Proving the ground-state spin of a dimer of σ-, π- and δ-bonded ions with 10 electrons as the crystal field varies

The cluster has eight orbitals and 10 electrons, with model parameters in eV:
- ion A: orbitals σ, π, π′ and δ at ε = 0, with σ raised by 1; U = 3, J = 0.7
- ion B: orbitals σ, π, π′ and δ at ε = −0.5, with σ raised by 1; U = 3, J = 0.7
Each atom has Σ εᵢnᵢ + U Σ nᵢ↑nᵢ↓, plus Kanamori's (U − 5J/2)nᵢnⱼ − 2J Sᵢ·Sⱼ + J(c†ᵢ↑c†ᵢ↓cⱼ↓cⱼ↑ + h.c.) for each pair of its orbitals. The hopping −t Σσ (c†ᵢσ cⱼσ + h.c.) has t = 2 for A(σ)–B(σ); t = 1 for A(π)–B(π) and A(π′)–B(π′); t = 0.25 for A(δ)–B(δ).

Let H(λ) be this Hamiltonian with λ eV added to the levels of A(δ) and B(δ). E(S) is the finite model's lowest energy with 10 electrons and total spin S. Which spin is lowest at each point of 0 ≤ λ ≤ 4?

Lower bounds are rounded down, intervals where the spin is proved are rounded inwards, and those that contain a crossing outwards. Percentages come from the printed intervals.

Values on a grid prove nothing in between, but each E is a minimum of functions linear in λ, and so is concave. It therefore lies above the chord through any two lower bounds, between their points, and below the straight line ⟨H(λ)⟩ of any one trial state, whose slope is that state's occupation of the raised orbitals. The lower bounds below come from verified Cholesky factorizations (the numbers of multiplets are 1176 for S = 0 and 420 for S = 2; 6.6 s in all), and the lines from the lowest state at each point, rounded upwards.

λ | E(0) ≥ | line above E(0) | E(2) ≥ | line above E(2) | other spins ≥
0 | 22.3910 | 22.3911 + 3.9736λ | 22.5394 | 22.5395 + 2.0001λ | 22.5015
0.2 | 23.1843 | 22.3934 + 3.955λ | 22.9394 | 22.5395 + 2.0001λ | 23.0995
2 | 27.0759 | 23.0759 + 2.0001λ | 26.5394 | 22.5395 + 2.0001λ | 26.7158
2.8 | 28.3418 | 27.9688 + 0.1333λ | 28.1394 | 22.5395 + 2.0001λ | 28.3157
2.92 | 28.3563 | 28.0304 + 0.1117λ | 28.3794 | 22.5395 + 2.0001λ | 28.4656
4 | 28.4385 | 28.2208 + 0.0545λ | 30.0881 | 25.9935 + 1.0237λ | 29.5777

The lines above E(0) from λ = 2.92 and 4 meet at λ ≈ 3.3287, at a height of 28.4022. The nearest rival chord, under the other spins, is at 28.8864 there and clears both ends too, so S = 0 on that whole interval. Between λ = 0 and 0.2, the chord under E(2) minus the line 22.3911 + 3.9736λ above E(0) goes from 0.1483 to −0.24642, which gives S = 0 from 0 up to 0.07514. Between λ = 0.2 and 0, the chord under E(0) minus the line 22.5395 + 2.0001λ above E(2) goes from 0.24478 to −0.1485, which gives S = 2 from 0.2 down to 0.07552. The points were chosen one at a time, each near the middle of a long stretch that was still open. Using every interval's chords and the lines from its two ends, they decide this much:

point added | proved | share of the range left open
0 and 4 | S = 0 on (0, 0.05) and (3.34, 4) | 82%
2 | S = 0 on (0, 0.05) and (3.18, 4); S = 2 on (0.44, 2.3) | 32%
2.8 | S = 0 on (0, 0.05) and (2.94, 4); S = 2 on (0.44, 2.9) | 11%
0.2 | S = 0 on (0, 0.075) and (2.936, 4); S = 2 on (0.076, 2.905) | 0.80%
2.92 | S = 0 on (0, 0.07514) and (2.90791, 4); S = 2 on (0.07552, 2.90749) | 0.020%

The singlet and the quintet cross somewhere in 0.07514 ≤ λ ≤ 0.07552. At λ = 0 their lines' slopes are 3.9736 and 2.0001, so raising λ favours the quintet. The quintet and the singlet cross somewhere in 2.90749 ≤ λ ≤ 2.90791. At λ = 2.92 their lines' slopes are 2.0001 and 0.1117, so raising λ favours the singlet.